Squares of differential operators for a quartic dispersion

(a) On the line, with p = −i d/dx, let H = p⁴ + 6px²p + x⁴ + 3x². Enclose E₀, the infimum of ⟨H⟩.
(b) As in (a), with H = p⁴ + 6px²p + 4x⁴ + 3x².

Bounds are rounded outwards (lower ones down, upper ones up). Gaps and percentages come from the rounded numbers as printed.

(a) H is real, so take ψ real. Products are reduced by parts: ∫fψψ′ = −½∫f′ψ², ∫fψ′ψ″ = −½∫f′ψ′² and ∫fψψ″ = ∫(½f″ψ² − fψ′²).

The squares
  ‖ψ″ − x²ψ + (7/6)ψ‖² = ⟨p⁴ + 2px²p − (7/3)p² + x⁴ − (7/3)x² − 23/36⟩
  4‖xψ′‖² = ⟨4px²p⟩
  (7/3)‖ψ′ + (3/2)xψ‖² = ⟨(7/3)p² + (21/4)x² − 7/2⟩
  (1/12)‖xψ‖² = ⟨(1/12)x²⟩
add up to ⟨H − 149/36⟩, so E₀ ≥ 149/36 > 4.13.

Mixing xψ′ into the squares does better:
  ‖ψ″ + x²ψ + (14/5)xψ′ + (8/5)ψ‖² = ⟨p⁴ + (146/25)px²p − 6p² + x⁴ − (26/5)x² + 2/25⟩
  (4/25)‖xψ′ + (3/4)ψ‖² = ⟨(4/25)px²p − 3/100⟩
  6‖ψ′ + (7/6)xψ‖² = ⟨6p² + (49/6)x² − 7⟩
  (1/30)‖xψ‖² = ⟨(1/30)x²⟩
These add up to ⟨H − 139/20⟩, so E₀ ≥ 139/20 = 6.95.

The state e^(−2x²/3) has ⟨p⁴⟩ = 4/3, ⟨px²p⟩ = 3/4, ⟨x⁴⟩ = 27/64 and ⟨x²⟩ = 3/8, so E₀ ≤ 4/3 + 9/2 + 27/64 + 9/8 = 1417/192 < 7.39.

So 6.95 ≤ E₀ ≤ 7.39, a gap of 11% of the height above the least value of H's Weyl symbol (4.18). Numerically (uncertified) E₀ ≈ 7.178. On the same scale the lower bounds 4.13 and 6.95 miss it by 73% and 5.5%, and the upper by 5.1%.

(b) The squares
  ‖ψ″ − 2x²ψ + (3/2)ψ‖² = ⟨p⁴ + 4px²p − 3p² + 4x⁴ − 6x² − 7/4⟩
  2‖xψ′‖² = ⟨2px²p⟩
  3‖ψ′ + (31/18)xψ‖² = ⟨3p² + (961/108)x² − 31/6⟩
  (11/108)‖xψ‖² = ⟨(11/108)x²⟩
add up to ⟨H − 83/12⟩, so E₀ ≥ 83/12 > 6.916.

Mixing xψ′ into the squares does better:
  ‖ψ″ + 2x²ψ + (79/25)xψ′ + (42/25)ψ‖² = ⟨p⁴ + (3741/625)px²p − (163/25)p² + 4x⁴ − (306/25)x² + 946/625⟩
  (9/625)‖xψ′ + (7/9)ψ‖² = ⟨(9/625)px²p − 14/5625⟩
  (163/25)‖ψ′ + (249/163)xψ‖² = ⟨(163/25)p² + (62001/4075)x² − 249/25⟩
  (102/4075)‖xψ‖² = ⟨(102/4075)x²⟩
These add up to ⟨H − 1901/225⟩, so E₀ ≥ 1901/225 > 8.448.

The state e^(−3x²/4) has ⟨p⁴⟩ = 27/16, ⟨px²p⟩ = 3/4, ⟨x⁴⟩ = 1/3 and ⟨x²⟩ = 1/3, so E₀ ≤ 27/16 + 9/2 + 4/3 + 1 = 409/48 < 8.521.

So 8.448 ≤ E₀ ≤ 8.521, a gap of 1.3% of the height above the least value of H's Weyl symbol (5.49). Numerically (uncertified) E₀ ≈ 8.4873. On the same scale the lower bounds 6.916 and 8.448 miss it by 29% and 0.72%, and the upper by 0.61%.